Counting the levels of a potential that changes its power

In the continuum in three dimensions, H = −∇² + V(r) (ħ = 1, mass ½), with V(r) = 4r²/(1 + r). For E = 16, 13 and 9, limit the number N(ℓ) of levels below E with angular momentum ℓ, and the total Σ(2ℓ + 1)N(ℓ).

Limits and their constants are rounded outwards to the digits shown (lower ones down, upper ones up), before being turned into whole counts; bounds on q may have an extra margin. The tables' limits and the percentages come from the printed numbers.

In t = ln r, N(ℓ) counts the levels of −d²/dt² − q below −λ², where λ = ℓ + ½ and q = r²(E − V). At E = 16, q = 16r² − 4r⁴/(1 + r), which peaks at r ≈ 3.2 and vanishes at 4.83. As q ≤ 64.01 ≤ 8.5², only ℓ ≤ 7 can count (Hardy). Each nodal interval needs its own share of ∫q₊^p dt, where q₊ = max(q, 0) (Bargmann for p = 1, otherwise Glaser–Martin–Grosse–Thirring):
∫q₊ dt ≈ 70.783, times 1/2, gives N ≤ 35.40/λ
∫q₊² dt ≈ 3060.26, times 3/16, gives N ≤ 573.8/λ³
∫q₊⁴ dt ≈ 8659000, times 945/8192, gives N ≤ 998900/λ⁷
∫√q₊ dt ≈ 13.622, times 2/π, gives N ≤ 8.68, as V is monotonic (Calogero–Cohn)
Solvable wells in t, with y ∝ r^b, give both limits. Morse's c + A(2y − y²) has ⌈(√A − √(λ² − c))/|b| − ½⌉ levels. A negative count means none. Interval arithmetic proves:
(a) Aimed at ℓ = 0, y = (r/3.2)² allows q ≥ −0.1 + 64(2y − y²), so N ≥ ⌈3.500 − √(λ² + 0.1)/2⌉.
(b) Aimed at ℓ = 0, y = (r/3.2)^(3/2) allows q ≤ 0.08 + 64(2y − y²), so N ≤ ⌈29/6 − 2√(λ² − 0.08)/3⌉.
The table has the three integral limits that depend on λ, which are to be rounded down, and the lettered ones, which are to be rounded up. Then come the range that all the limits prove, Calogero and Cohn's included, and the true N from a validated node count.
ℓ | p=1 | p=2 | p=4 | (a) | (b) | proved | N
0 | 70.8 | 4600 | 128000000 | 3.20 | 4.56 | 4–5 | 4
1 | 23.6 | 171 | 58500 | 2.73 | 3.86 | 3–4 | 4
2 | 14.2 | 36.8 | 1640 | 2.24 | 3.18 | 3–4 | 3
3 | 10.2 | 13.4 | 156 | 1.74 | 2.51 | 2–3 | 3
4 | 7.87 | 6.30 | 26.8 | 1.24 | 1.84 | 2 | 2
5 | 6.44 | 3.45 | 6.57 | 0.74 | 1.18 | 1–2 | 1
6 | 5.45 | 2.09 | 2.04 | 0.24 | 0.51 | 1 | 1
7 | 4.72 | 1.37 | 0.75 | −0.26 | −0.16 | 0 | 0
The total, 94, is bracketed by 4 + 9 + 15 + 14 + 18 + 11 + 13 = 84 and 5 + 12 + 20 + 21 + 18 + 22 + 13 = 111. For ℓ ≤ 7, Bargmann alone allows 533, and all the integrals 241. Numerically, as λ rises from ½, N drops at λ ≈ 1.64, 3.51, 5.33 and 7.12. These have Σλ ≈ 17.60 and Σλ³ ≈ 560.0, which are 50% and 98% of their Lieb–Thirring limits, 35.40 and 573.8.

At E = 13, q = 13r² − 4r⁴/(1 + r), which peaks at r ≈ 2.7 and vanishes at 4.05. As q ≤ 37.33 ≤ 6.5², only ℓ ≤ 5 can count. The integrals are about 41.125, 1036.8, 997630 and 10.368, so N ≤ 20.57/λ, 194.4/λ³, 115100/λ⁷ and 6.61.
(a) Aimed at ℓ = 0, y = (r/2.7)² allows q ≥ 37(2y − y²), so N ≥ ⌈2.541 − λ/2⌉.
(b) Aimed at ℓ = 0, y = (r/2.7)^(3/2) allows q ≤ 38(2y − y²), so N ≤ ⌈3.610 − 2λ/3⌉.
ℓ | p=1 | p=2 | p=4 | (a) | (b) | proved | N
0 | 41.2 | 1560 | 14800000 | 2.29 | 3.28 | 3–4 | 3
1 | 13.8 | 57.6 | 6740 | 1.79 | 2.61 | 2–3 | 3
2 | 8.23 | 12.5 | 189 | 1.29 | 1.95 | 2 | 2
3 | 5.88 | 4.54 | 17.9 | 0.79 | 1.28 | 1–2 | 1
4 | 4.58 | 2.14 | 3.09 | 0.29 | 0.61 | 1 | 1
5 | 3.74 | 1.17 | 0.76 | −0.21 | −0.05 | 0 | 0
The total, 38, is bracketed by 3 + 6 + 10 + 7 + 9 = 35 and 4 + 9 + 10 + 14 + 9 = 46.

At E = 9, q = 9r² − 4r⁴/(1 + r), which peaks at r ≈ 2.0 and vanishes at 3.00. As q ≤ 14.68 ≤ 4.5², only ℓ ≤ 3 can count. The integrals are about 16.045, 158.93, 23627 and 6.4589, so N ≤ 8.023/λ, 29.80/λ³, 2726/λ⁷ and 4.12.
(a) Aimed at ℓ = 2, y = (r/2)² allows q ≥ −0.35 + 15(2y − y²), so N ≥ ⌈1.436 − √(λ² + 0.35)/2⌉.
(b) Aimed at ℓ = 0, y = (r/2.1)² allows q ≥ 14(2y − y²), so N ≥ ⌈1.370 − λ/2⌉.
(c) Aimed at ℓ = 0, y = (r/2)^(3/2) allows q ≤ 15(2y − y²), so N ≤ ⌈2.082 − 2λ/3⌉.
ℓ | p=1 | p=2 | p=4 | (a) | (b) | (c) | proved | N
0 | 16.1 | 239 | 349000 | 1.04 | 1.12 | 1.75 | 2 | 2
1 | 5.35 | 8.83 | 160 | 0.62 | 0.62 | 1.09 | 1–2 | 1
2 | 3.21 | 1.91 | 4.47 | 0.15 | 0.12 | 0.42 | 1 | 1
3 | 2.30 | 0.70 | 0.43 | −0.34 | −0.38 | −0.25 | 0 | 0
The total, 10, is bracketed by 2 + 3 + 5 = 10 and 2 + 6 + 5 = 13.